Closed walks for free fermions on a pentagonal prism

Each site has one fermion mode, and the number of particles is free. Enclose the lowest eigenvalue E₀ of
  (a) H = (−c₁†c₂ − c₁†c₅ − c₁†c₆ − c₂†c₃ − c₂†c₇ − c₃†c₄ − c₃†c₈ − c₄†c₅ − c₄†c₉ − c₅†c₁₀ − c₆†c₇ − c₆†c₁₀ − c₇†c₈ − c₈†c₉ − c₉†c₁₀ + h.c.) − c₁†c₁ − c₂†c₂ − c₃†c₃ − c₄†c₄ − c₅†c₅ − c₆†c₆ − c₇†c₇ − c₈†c₈ − c₉†c₉ − c₁₀†c₁₀
  (b) H = (−2c₁†c₂ − 2c₁†c₅ − c₁†c₆ − 2c₂†c₃ − c₂†c₇ − 2c₃†c₄ − c₃†c₈ − 2c₄†c₅ − c₄†c₉ − c₅†c₁₀ − 2c₆†c₇ − 2c₆†c₁₀ − 2c₇†c₈ − 2c₈†c₉ − 2c₉†c₁₀ + h.c.)

Bounds, including intermediate ones, are rounded outwards (lower ones down, upper ones up). Percentages come from the rounded numbers as printed.

(a) Let T be the one-particle matrix. Filling its negative levels gives E₀ = (tr T − S)/2, with S = tr |T|. S is bounded through the traces of powers of T, which are sums over closed walks. Here tr T = −10. Applied to each site's unit vector, T, T² and T³ give
  site 1 (and 2, 3, 4, 5, 6, 7, 8, 9, 10, in another order): (−1, −1, 0, 0, −1, −1, 0, 0, 0, 0), (4, 2, 1, 1, 2, 2, 2, 0, 0, 2), (−10, −9, −4, −4, −9, −10, −6, −3, −3, −6)
Their squared norms add up to tr T² = 10·4 = 40, tr T⁴ = 10·38 = 380 and tr T⁶ = 10·484 = 4840. By Hölder's inequality, √((tr T²)³/tr T⁴) ≤ S ≤ √(n tr T²) for n sites. That is √(40³/380) ≤ S ≤ √(10·40), or 12.9777 ≤ S ≤ 20.

By the rows' sums of absolute values, every level has a size x between 0 and 4. Sum over the levels a polynomial that is nonnegative there, and whose only odd power is x:
  (2x − 3)²(4 − x)(x + 7) = −4x⁴ + 139x² − 363x + 252, so S ≤ (−4·380 + 139·40 + 252·10)/363 = 6560/363 ≤ 18.0717
  (x² − 5x + 5)²(x² + 10x + 30) = x⁶ − 35x⁴ + 575x² − 1250x + 750, so S ≤ (4840 − 35·380 + 575·40 + 750·10)/1250 = 17.632
  x(x − 2)²(4 − x)(x² + 8x + 18) = −x⁶ + 26x⁴ − 232x² + 288x, so S ≥ (4840 − 26·380 + 232·40)/288 = 265/18 ≥ 14.7222
Finally, E₀ = (−10 − S)/2.

Hence −13.816 ≤ E₀ ≤ −12.3611, a gap of 20% of the upper bound's depth below the spectrum's mean (at −5). Numerically (uncertified) E₀ ≈ −13.2361, so the upper bound has 60% of the slack.

(b) Here tr T = 0. Applied to each site's unit vector, T, T² and T³ give
  site 1 (and 2, 3, 4, 5, 6, 7, 8, 9, 10): (0, −2, 0, 0, −2, −1, 0, 0, 0, 0), (9, 0, 4, 4, 0, 0, 4, 0, 0, 4), (0, −30, −8, −8, −30, −25, 0, −12, −12, 0)
So tr T² = 10·9 = 90, tr T⁴ = 10·145 = 1450 and tr T⁶ = 10·2841 = 28410. By Hölder's inequality, √(90³/1450) ≤ S ≤ √(10·90), or 22.4222 ≤ S ≤ 30.

Now x ≤ 5:
  (x − 2)²(5 − x)(x + 9) = −x⁴ + 57x² − 196x + 180, so S ≤ (−1450 + 57·90 + 180·10)/196 = 1370/49 ≤ 27.9592
  (x² − 6x + 7)²(x² + 12x + 43) = x⁶ − 51x⁴ + 1191x² − 3024x + 2107, so S ≤ (28410 − 51·1450 + 1191·90 + 2107·10)/3024 = 5170/189 ≤ 27.3545
  x(x − 3)²(5 − x)(11x² + 121x + 384) = −11x⁶ + 518x⁴ − 9531x² + 17280x, so S ≥ (11·28410 − 518·1450 + 9531·90)/17280 = 655/27 ≥ 24.2592
Finally, E₀ = −S/2.

Hence −13.6773 ≤ E₀ ≤ −12.1296, a gap of 13% of the upper bound's depth below the spectrum's mean (at 0). Numerically E₀ ≈ −12.9443, so the upper bound has 53% of the slack.